Quantum free energy of a crystal with the pyrochlore structure at T = 1/8

An infinite crystal has lattice vectors (0, 2, 2), (2, 0, 2) and (2, 2, 0), with A of mass 1 at (0, 0, 0), (0, 1, 1), (1, 0, 1), (1, 1, 0). Each pair along a unit vector n has energy ½κ(n·(u − u′))² in its displacements, with κ = 3 at distance √2 and κ = 2 at distance √6. With ħ and Boltzmann's constant 1, bound W, the excess of the quantum over the classical free energy per mode.

Bounds are rounded outwards (lower ones down, upper ones up), and the gaps between them come from the printed numbers.

W is the mean of g = T ln(sinh y/y), y = 4√x, over the eigenvalues x = ω² of D, the matrix of force constants. As a sum of T ln(1 + x/ν²) over Matsubara frequencies ν, g(x) has derivatives of alternating sign. Since (a − b)² ≤ 2a² + 2b² for each spring, x is at most twice the highest ω² of one atom with the rest clamped, so x ≤ 104/3.

Each site has six springs of 3 and twelve springs of 2, so its own block of D has eigenvalues 37/3, 37/3, 52/3 and it adds to tr D² 2×(37/3)² + (52/3)² + 6×9 + 12×4 = 2120/3.

For k = 0, 1, …, the moments mₖ = ⟨xᵏ⟩ begin 1, 14, 2120/9, 238919/54, 1070459/12, 1832932463/972. The means of (104/3 − x)xᵏ begin 62/3, 2248/9, 7483/2, 20792759/324, 1172916409/972.

A Gauss, Radau or Lobatto rule replaces the spectrum by a few weighted nodes with the same moments up to order K, fixing none, one or both ends of x's range as nodes. The others are the roots of a polynomial that is orthogonal under the weight which vanishes at those ends. The rule integrates a Hermite interpolant of g, whose remainder has one sign, so rules with a node at 0 give lower bounds and the others upper bounds.
K = 1: Lobatto gives (31/52) g(0) + (21/52) g(104/3), so W ≥ 0.994.
   Gauss gives g(14), so W ≤ 1.446.
K = 2: Radau gives (89/530) g(0) + (441/530) g(1060/63), so W ≥ 1.343.
   Radau gives (961/1050) g(1124/93) + (89/1050) g(104/3) ≈ 1.2105 + 0.2087, so W ≤ 1.420.
K = 3: Lobatto gives 0.11515 g(0) + 0.84698 g(14.98) + 0.037869 g(104/3) ≈ 0 + 1.2756 + 0.0932, so W ≥ 1.368.
   Gauss, from the roots of 6408x² − 182517x + 1045798, gives 0.5192 g(7.947) + 0.4808 g(20.54) ≈ 0.530 + 0.874, so W ≤ 1.404.
K = 4: Radau, from the roots of x² − 32.0145x + 222.626, gives 0.044823 g(0) + 0.58883 g(10.210) + 0.36635 g(21.804) ≈ 0 + 0.7022 + 0.6895, so W ≥ 1.3917.
   Radau, from the roots of x² − 26.2292x + 135.966, gives 0.4393 g(7.112) + 0.550650 g(19.1168) + 0.010066 g(104/3) ≈ 0.41772 + 0.95912 + 0.02479, so W ≤ 1.4017.

Gaps are relative to the last row's midpoint, W ≈ 1.40, and some odd K are skipped.
K | W ≥ | W ≤ | gap/W
5 | 1.3941 | 1.3998 | 0.41%
6 | 1.3972 | 1.3995 | 0.16%
7 | 1.3977 | 1.3991 | 0.10%
8 | 1.39842 | 1.39904 | 0.044%
10 | 1.39869 | 1.39891 | 0.016%
12 | 1.398778 | 1.398861 | 0.0059%
These rules and 12 exact moments took 3 s. The Wigner–Kirkwood series begins with about 4.66667 − 41.8765 + 799.050 − 19332.5 ≈ −18571, with growing terms. At K = 8, knowing only x ≤ 208/3 gives W ≤ 1.39908, and having no ceiling W ≤ 1.39910, which multiply the gap by 1.1 and 1.1.

The derivatives of √x alternate too, so the K = 12 rules put the zero-point energy per mode at 1.81465 ≤ ⟨ω⟩/2 ≤ 1.81527.